The best order of 7 unequal ions in a quartic well

7 classical particles move on the x axis: 2 of kind A (charge q = 1, trap energy 0.25x⁴), 3 of kind B (charge q = 6, trap energy 1.5x⁴) and 2 of kind C (charge q = 9, trap energy 2.25x⁴). A pair at distance r adds qq′/r. Find the order in the ground state, and enclose its energy E₀.

Bounds, including the cost of other orders, are rounded outwards (lower ones down, upper ones up), and the closest rival's energy down and its slack up. Percentages come from the printed bounds.

In a fixed order each pair energy is convex in x′ − x, so it lies above its tangent at trial positions, a constant force qq′/r². The particles then decouple. With G the net force on one from the others, minimizing qx⁴/4 − Gx gives E ≥ E_trial − Σ [qx⁴/4 − Gx + ¾(G⁴/q)^(1/3)] for that whole order. Take ACBBBCA at −2.69, −1.93, −0.92, 0, 0.92, 1.93, 2.69. For each later particle, a row gives the distance, the pair energy and the force on that particle.
A₁ | 0.76, 11.8421, 15.582 | 1.77, 3.3898, 1.915 | 2.69, 2.2305, 0.829 | 3.61, 1.662, 0.46 | 4.62, 1.9481, 0.422 | 5.38, 0.1859, 0.035
C₂ | 1.01, 53.4653, 52.936 | 1.93, 27.9793, 14.497 | 2.85, 18.9474, 6.648 | 3.86, 20.9845, 5.436 | 4.62, 1.9481, 0.422
B₃ | 0.92, 39.1304, 42.533 | 1.84, 19.5652, 10.633 | 2.85, 18.9474, 6.648 | 3.61, 1.662, 0.46
B₄ | 0.92, 39.1304, 42.533 | 1.93, 27.9793, 14.497 | 2.69, 2.2305, 0.829
B₅ | 1.01, 53.4653, 52.936 | 1.77, 3.3898, 1.915
C₆ | 0.76, 11.8421, 15.582
particle | G | qx³ | slack
A₁ | −19.243 | −19.465 | 0.0011
C₂ | −64.357 | −64.702 | 0.00059
B₃ | −5.423 | −4.672 | 0.018
B₄ | 0 | 0 | 0
B₅ | 5.423 | 4.672 | 0.018
C₆ | 64.357 | 64.702 | 0.00059
A₇ | 19.243 | 19.465 | 0.0011
The rows' pair energies sum to 21.2584 + 123.3246 + 79.305 + 69.3402 + 56.8551 + 11.8421, and the trap adds 90.7667. The minimum for ACBBBCA is therefore in [452.652, 452.693].

trial for ACBBBCA | lower | upper | gap/E₀
equal spacing 0.9 from −2.7, matched to the equilibrium | 425 | 457 | 7.1%
equilibrium rounded to 0.1 | 451.9 | 453.0 | 0.24%
equilibrium rounded to 0.01 | 452.652 | 452.693 | 0.0091%
equilibrium rounded to 0.001 | 452.68848 | 452.68901 | 0.00012%

The closest rival, ABCBBCA, taken at −2.726, −2.097, −1.101, −0.028, 0.908, 1.921, 2.681, has the unbalanced forces −0.046, 0.055, 0.074, 0.012, −0.112, 0.087, −0.036, so it can't go below its energy less its slack, 453.363 − 0.003 = 453.36. Certifying all 108 orders (up to reflection) at their equilibria, in interval arithmetic, took 0.2 s. The table has the lowest 14 and the highest two.
rank | order | spacings | E, at least
1 | ACBBBCA | 0.76, 1.01, 0.92, 0.92, 1.01, 0.76 | 452.68897
2 | ABCBBCA | 0.63, 1.00, 1.07, 0.94, 1.01, 0.76 | 453.363
3 | ACBBACB | 0.76, 1.01, 0.92, 0.59, 0.68, 1.00 | 453.93
4 | AACBBCB | 0.33, 0.67, 1.02, 0.94, 1.06, 1.01 | 453.96
5 | ACBABCB | 0.76, 1.00, 0.57, 0.58, 1.05, 1.00 | 454.12
6 | ABCBCBA | 0.63, 1.00, 1.09, 1.09, 1.00, 0.63 | 454.12
7 | AACBBBC | 0.33, 0.67, 1.01, 0.93, 0.91, 1.00 | 454.19
8 | ACABBCB | 0.76, 0.65, 0.56, 0.93, 1.06, 1.00 | 454.35
9 | ABBBCCA | 0.63, 0.86, 0.91, 1.09, 1.16, 0.76 | 454.43
10 | ACBABBC | 0.75, 0.99, 0.56, 0.57, 0.90, 1.00 | 454.44
11 | ACBBABC | 0.75, 1.00, 0.91, 0.57, 0.56, 0.99 | 454.50
12 | ABCABCB | 0.63, 0.99, 0.70, 0.60, 1.06, 1.01 | 454.53
13 | ABCBACB | 0.63, 1.00, 1.07, 0.60, 0.69, 1.00 | 454.59
14 | ACABBBC | 0.75, 0.65, 0.56, 0.92, 0.91, 1.00 | 454.63
107 | BAABCBC | 0.50, 0.26, 0.50, 1.04, 1.07, 1.01 | 459.74
108 | BAABCCB | 0.51, 0.26, 0.51, 1.05, 1.22, 1.01 | 459.75
The first equilibrium's energy is at most 452.68898. So 452.68897 ≤ E₀ ≤ 452.68898, and the ground state is ACBBBCA. Any inequivalent order costs at least 0.67 more, about 0.15% of E₀.